Free energy of the two-species Widom–Rowlinson gas on the triangular lattice

The infinite triangular lattice has a site at each integer (x,y). Bonds join sites that differ by (1,0), (0,1) or (1,−1). Each site is empty (0, with n = 0) or holds a particle a or b (n = 1). cᵢⱼ is 1 for two particles of different species and otherwise 0. The Boltzmann weight has a factor (1 − cᵢⱼ) for each bond and (1/2)^nᵢ for each site. Z sums these weights on a box of N sites with free boundaries. Bound p = lim (ln Z)/N, which is −βf per site.

Bounds are rounded outwards (lower ones down, upper ones up). Gaps and percentages come from the printed numbers.

Give the states 0, a, b independent probabilities (2/3, 1/3, 0) on every site, which breaks no exclusion. By Gibbs–Bogoliubov, p is at least any state's entropy plus its mean log weight, here 0.6365 + (1/3) ln(1/2), so p ≥ 0.4054.

Order the sites by y, then x, and write the weight as a product of one factor W per site, which depends on that site and on a few earlier ones, its shield. Summing over the last site turns its W into a number R(shield), and so on backwards, so each site multiplies Z by between min R and max R. Moving a positive factor from some sites in one W to their translates in another leaves p unchanged, and can make R more even. Site 0 is the origin, and its shield is the first k of 1, 2, … = (−1,0), (1,−1), (0,−1), (2,−1), (3,−1), (−2,0), (4,−1), (−3,0), (5,−1), (−4,0). Shield states are listed up to permuting the species. States that break an exclusion within the shield cannot occur, and are left out.

With nothing moved, only the sites that interact with site 0 matter.
With the exclusion already obeyed on 1–3 and 2–3, W = (1 − c₀₁)(1 − c₀₂)(1 − c₀₃) · (1/2)^n₀, so R(000) = 1 + 2×1/2 = 2, R(ab0) = 1, and otherwise R = 3/2.
Hence 1 ≤ e^p ≤ 2, and 0.000 ≤ p ≤ 0.694.

At k = 3, move factors from 1 to 0; 2 to 0; 3 to 0 and 1,3 to 0,2.
With the exclusion already obeyed on 1–3 and 2–3, W = (1 − c₀₁)(1 − c₀₂)(1 − c₀₃) · (1/2)^n₀ · (7/9)^(n₀ − n₁) · (5/6)^(2n₀ − n₀n₂ + n₁n₃ − n₂ − n₃), so R(000) = 499/324, R(00a) = 6/5 + 35/108 = 823/540, R(0a0) = 143/90, R(0aa) = 143/75, R(a00) = R(a0a) = 823/504, R(aa0) = R(aaa) = 54/35 + 1/2 = 143/70, R(ab0) = 54/35.
Hence 823/540 ≤ e^p ≤ 143/70, and 0.421 ≤ p ≤ 0.715.

At k = 4, move factors from 1 to 0; 2 to 0; 3 to 0; 1,3 to 0,2 and 1,2 to 0,4.
With the exclusion already obeyed on 1–3, 2–3 and 2–4, W = (1 − c₀₁)(1 − c₀₂)(1 − c₀₃) · (1/2)^n₀ · (7/8)^(2n₀ − n₀n₂ − n₁ + n₁n₃ − n₃) · (17/18)^(n₀ − n₂) · (9/11)^(c₀₄ − c₁₂), so R(0000) = 1 + 2×0.3615 = 1.723, R(000a) = 1.657, R(00ab) = R(a00b) = R(a0ab) = 1.481, R(0a00) = R(0a0a) = 1.496, R(0aa0) = R(0aaa) = R(aa00) = R(aa0a) = R(aaa0) = R(aaaa) = 1.710, R(ab00) = R(ab0b) = 1.479, and otherwise R = 1.556.
Hence, rounding outwards, 1.478 ≤ e^p ≤ 1.724, and 0.390 ≤ p ≤ 0.545.

Next, arbitrary moved factors are optimized for each side separately, the lower one by a local search. The upper bound is then the Markov entropy decomposition, which replaces the entropy per site by that of a site given its shield. Gaps are relative to Δ ≈ 0.471, the midpoint of the best bounds.
k | shield states | p ≥ | p ≤ | gap/Δ | time
3 | 9 | 0.441 | 0.518 | 16% | 0.1 s
4 | 21 | 0.458 | 0.482 | 5.1% | 0.1 s
5 | 50 | 0.460 | 0.481 | 4.5% | 0.1 s
6 | 120 | 0.4677 | 0.4744 | 1.4% | 0.2 s
7 | 289 | 0.4685 | 0.4737 | 1.1% | 0.3 s
8 | 697 | 0.4700 | 0.4722 | 0.47% | 2 s
9 | 1,682 | 0.4703 | 0.4719 | 0.34% | 6 s
10 | 4,060 | 0.47072 | 0.47148 | 0.16% | 6 s

Adding (2,−1) at k = 4 divides the gap by 3.2, while adding (3,−1) at k = 5 removes 13% of it. The Bethe approximation, 0.4581, lies 2.7% of Δ below the best lower bound. At k = 7, the upper bound is 0.694 with nothing moved, 0.5771 with one-site factors, 0.4833 with pairs, 0.4746 with triples and 0.4737 with four-site factors, as with all factors.

The local distribution that attains the k = 10 upper bound has, uncertified, ⟨nᵢ⟩ = 0.297, against 0.333 in the product state. With the weight (1/2)^(nᵢ) changed to w^(nᵢ), w = 5/11 gives p ≤ 0.44384 and w = 11/20 gives p ≤ 0.50054. As p is convex in ln w, with slope ⟨nᵢ⟩, chords to p ≥ 0.47072 prove 0.282 ≤ ⟨nᵢ⟩ ≤ 0.313, averaged over sites. For the entropy s = p − ⟨nᵢ⟩ ln(1/2) that means 0.666 ≤ s ≤ 0.689, out of ln 3 = 1.099.